Three different atoms in a one-dimensional trap

Atoms A, B and C of masses 4, 2 and 1 move on a continuous line, each in a harmonic trap with ħ = ω = 1. Pairs repel by gδ(x − x′), with g(AB) = 0, g(AC) = 10 and g(BC) = 5. E is the lowest level of odd parity of the internal motion, without the centre of mass's ½.

Bounds are rounded outwards (lower ones down, upper ones up). Gaps come from the printed numbers.

In mass-scaled coordinates this is a plane oscillator, where a pair of reduced mass μ makes a δ line of strength γ = g√μ: 10√(4/5) = 8.9443 for AC and 5√(2/3) = 4.0825 for BC. Each ordering fills a wedge of angle φ, with cos²φ = (4/3) × (4/5)/4² = 1/15 (75.037°) for BAC, cos²φ = (4/3) × (2/3)/2² = 2/9 (61.874°) for ABC and cos²φ = (4/5) × (2/3)/1² = 8/15 (43.089°) for ACB. Free levels are 2, 2, 4, 4, 4, 4, 6, 6, …, and hard cores on all three pairs give 1 + 180°/75.037° in BAC, so 2 ≤ E ≤ 3.399.

In the free states with (1, 0) and (0, 1) quanta along and across AB, √π V = 8.9443 × [[1/15, 0.2494], [0.2494, 14/15]] + 4.0825 × [[2/9, −0.4157], [−0.4157, 7/9]] ≈ [[1.504, 0.534], [0.534, 11.523]], with eigenvalues 1.476 and 11.551, so first order estimates 2 + 1.476/√π = 2.833.

Weinstein weakens each line by letting it act on only n Hermite modes. With G their free resolvent, each negative eigenvalue of 1/γ + G(ε) is a level lifted above ε. Take ε = 2.21 and the mode x exp(−x²/2), which leaves 0.71 for the motion across. On one line G = Γ(−0.105)/2Γ(0.395) = −2.27333. Between lines whose directions differ by θ, √π G = Σⱼ C(2j, j) 4⁻ʲ cos²ʲ⁻¹θ (cos²θ − 2j sin²θ)/(2j + 2 − ε):
AC and BC, θ = 180° − 43.089°: −√(8/15) × [−1/0.21 − (1/5)/1.79 − (4/15)/3.79 − (136/675)/5.79 − (448/3375)/7.79 + …], so the whole series gives G = 2.06535.
On AC and BC, 1/γ + G = [[0.11180 − 2.27333, 2.06535], [2.06535, 0.24495 − 2.27333]], with eigenvalues −4.16 and −0.029. Of two free levels under 2.21, none can stay, so E ≥ 2.21. At 2.26, [[−1.639, 1.690], [1.690, −1.506]] lifts one of two, too few.

Rayleigh–Ritz with polynomials in each wedge's polar coordinates gives upper bounds. Gaps are relative to the shift from 2, about 0.228.
n | trial functions | lower | upper | gap | time
1 | 6 | 2.218 | 2.263 | 20% | 70 ms
2 | 18 | 2.2251 | 2.2304 | 2.3% | 90 ms
4 | 60 | 2.22708 | 2.22787 | 0.35% | 0.10 s
8 | 126 | 2.22757 | 2.22776 | 0.083% | 0.15 s
16 | 270 | 2.227705 | 2.227747 | 0.018% | 0.29 s
32 | 432 | 2.2277366 | 2.2277459 | 0.0041% | 0.75 s
So 2.2277366 ≤ E ≤ 2.2277459. Eight modes give 2.000 without AC (whose trial ⟨V⟩ is 0.019) and 2.000 without BC (whose trial ⟨V⟩ is 0.043).

The same methods enclose the other low levels of this symmetry.
level | free | bounds (lower at n = 8) | all cores hard
second | 2 | [3.459781, 3.459833] | 1 + 180°/61.874° ≈ 3.909 in ABC
third | 4 | [4.20940, 4.20984] | 1 + 180°/43.089° ≈ 5.177 in ACB
fourth | 4 | [4.651788, 4.651797] | 3 + 180°/75.037° ≈ 5.399 in BAC
fifth | 4 | [4.847419, 4.847421] | 1 + 360°/75.037° ≈ 5.798 in BAC
sixth | 4 | [5.42560, 5.42584] | 3 + 180°/61.874° ≈ 5.909 in ABC

Scaling all couplings:
g(AC), g(BC) | lower at n = 16 | upper
1, 0.5 | 2.0659622 | 2.0659625
5, 2.5 | 2.179074 | 2.179086
20, 10 | 2.26367 | 2.26379
100, 50 | 2.30241 | 2.30278